¹¹¹I in the d5/2–g7/2 shell model with a surface delta force, spin 5/2

¹¹¹I is modelled as three protons and eight neutrons outside an inert ¹⁰⁰Sn core, in the finite basis of the orbits 1d5/2 and 0g7/2 at ε = 0 and 0.2 MeV. They interact only through the surface delta force −4πA δ(Ω₁₂), with all radial integrals set to 1 and A = 0.25 MeV for pairs of isospin 0 and 0.15 MeV for isospin 1. Bound E, the lowest of the 7,398 levels with spin I = 5/2.

Bounds are rounded outwards (lower ones down, upper ones up). Gaps come from the printed numbers, and each set of other percentages is rounded to sum to 100%, counting any unlisted rest.

Diagonal elements of the interaction V, in MeV:
d5/2–d5/2, J = 0…5: −0.45, −0.41, −0.10, −0.23, −0.04, −0.36
d5/2–g7/2, J = 1…6: −1.29, −0.47, −0.31, −0.32, −0.13, −0.41 (T = 0) and 0, −0.03, 0, −0.08, 0, −0.21 (T = 1)
g7/2–g7/2, J = 0…7: −0.60, −0.52, −0.14, −0.25, −0.07, −0.23, −0.03, −0.41
Between J = 0 pairs in d5/2, g7/2, V ≈ [−0.45, −0.52; −0.52, −0.60].

Average over all determinants of protons (d5/2)³, neutrons (d5/2)⁶ (g7/2)². Pair counts times means of the unrounded V, isospin 0 then 1, are 10.5·(−0.3214) + 25.5·(−0.0900) for d5/2–d5/2, 3·(−0.3750) + 15·(−0.0750) for d5/2–g7/2 and 1·(−0.0857) for g7/2–g7/2. With Σε = 0.4, this centroid, taken without regard to spin, is −7.61.

H is the sum over 55 pairs of V + (ε₁ + ε₂)/10, whose lowest eigenvalues, with their (J, T), are at least −1.728 (1, 0), −1.028 (0, 1), −0.453 (1, 0) and −0.447 (2, 0). So E ≥ 55·(−1.728) ≥ −95.04. By Sasaki's bound one pair state holds at most (11 − 1)/2 = 5 pairs, so filling the multiplets gives E ≥ 15·(−1.728) + 15·(−1.028) + 15·(−0.453) + 10·(−0.447) ≥ −52.61.

Minimizing ⟨H⟩ over two-body density matrices that obey necessary conditions gives a lower bound. Coupled to good angular momentum, the matrix has 43 entries, with ⟨I²⟩ = 35/4 (which fixes the spin only on average) and ⟨T²⟩ ≥ 35/4. D, Q and G require ⟨O†O⟩ ≥ 0 for O = aa, a†a† and a†a, and T1 and T2 require ⟨O†O + OO†⟩ ≥ 0 for a†a†a† and a†a†a, in blocks labelled by the rank and isospin of O. Where a row's optimum clearly violates a block not yet imposed, one is named. The last row gives up isospin averaging, to fix exactly Z = 3 valence protons.
conditions | blocks, largest size | E ≥ | gap | violated eigenvalue | time
D | 14, 3 | −42.59 | 1021% | G(1, 0): −2.2 | 10 ms
DQ | 28, 3 | −42.59 | 1021% | G(1, 0): −2.2 | 20 ms
DG | 30, 4 | −14.48 | 120% | T2(1/2, 1/2): −0.26 | 30 ms
DQG | 44, 4 | −14.48 | 120% | T2(1/2, 1/2): −0.26 | 40 ms
+T1 | 63, 17 | −14.41 | 118% | T2(3/2, 1/2): −0.21 | 0.1 s
+T2 | 84, 49 | −12.67 | 62% | – | 0.5 s
+sharp Z | 88, 97 | −11.87 | 37% | – | 5 s
From above, diagonalization (74,384 states, 11 s) gives −10.73. So −11.87 ≤ E ≤ −10.73 MeV, with the lower bound from the +sharp Z row, whose own certificate isn't printed. Gaps to that upper bound are shares of 3.12 MeV, the trial state's gain below the centroid.

In the trial state, the DQG certificate's squares make up its gap of 3.75 MeV (G 91%, D 9%). Of its 16 G blocks, these matter most. Listed, from unrounded values, are the lowest eigenvalue at the DQ optimum, the MeV lost if the block is dropped, its squares' value in the trial state, and the main transitions in its leading square.
block | eigenvalue | loss | value | transitions
(1, 0) | −2.21 | 5.2 | 0.13 | 41% g7/2→d5/2, 28% d5/2→g7/2, 17% d5/2→d5/2
(5, 0) | −1.48 | 3.5 | 0.21 | 36% g7/2→d5/2, 27% g7/2→g7/2, 25% d5/2→g7/2
(3, 0) | −1.30 | 3.4 | 0.14 | 45% g7/2→g7/2, 30% d5/2→d5/2, 14% g7/2→d5/2
(1, 1) | −0.89 | 1.4 | 1.22 | 35% g7/2→d5/2, 30% d5/2→g7/2, 25% g7/2→g7/2
(2, 1) | −0.55 | 0.34 | 0.54 | 43% g7/2→g7/2, 31% d5/2→d5/2, 26% g7/2→d5/2
(4, 1) | −0.29 | 0.18 | 0.35 | 37% g7/2→g7/2, 23% d5/2→d5/2, 22% g7/2→d5/2
(6, 1) | −0.30 | 0.12 | 0.69 | 51% g7/2→d5/2, 35% d5/2→g7/2, 14% g7/2→g7/2
(3, 1) | −0.42 | 0.0092 | 0.10 | 46% g7/2→g7/2, 27% g7/2→d5/2, 23% d5/2→g7/2

The orbits' occupations (uncertified), and the number of pairs in the fullest J = 0 isotriplet:
optimum | d5/2 | g7/2 | pairs
DQ | 5.37 | 5.63 | 12.87
DQG | 4.92 | 6.08 | 0.76
+T1 | 4.92 | 6.08 | 0.72
+T2 | 5.49 | 5.51 | 1.52
diagonalization | 5.86 | 5.14 | 2.60

With ⟨H⟩ ≤ −10.73 added, the last rung proves that the lowest state has, on average, 2.71 to 8.08 nucleons in d5/2 and 2.92 to 8.29 in g7/2. So d5/2 holds at least 0.92 fewer than the 9 of simple filling.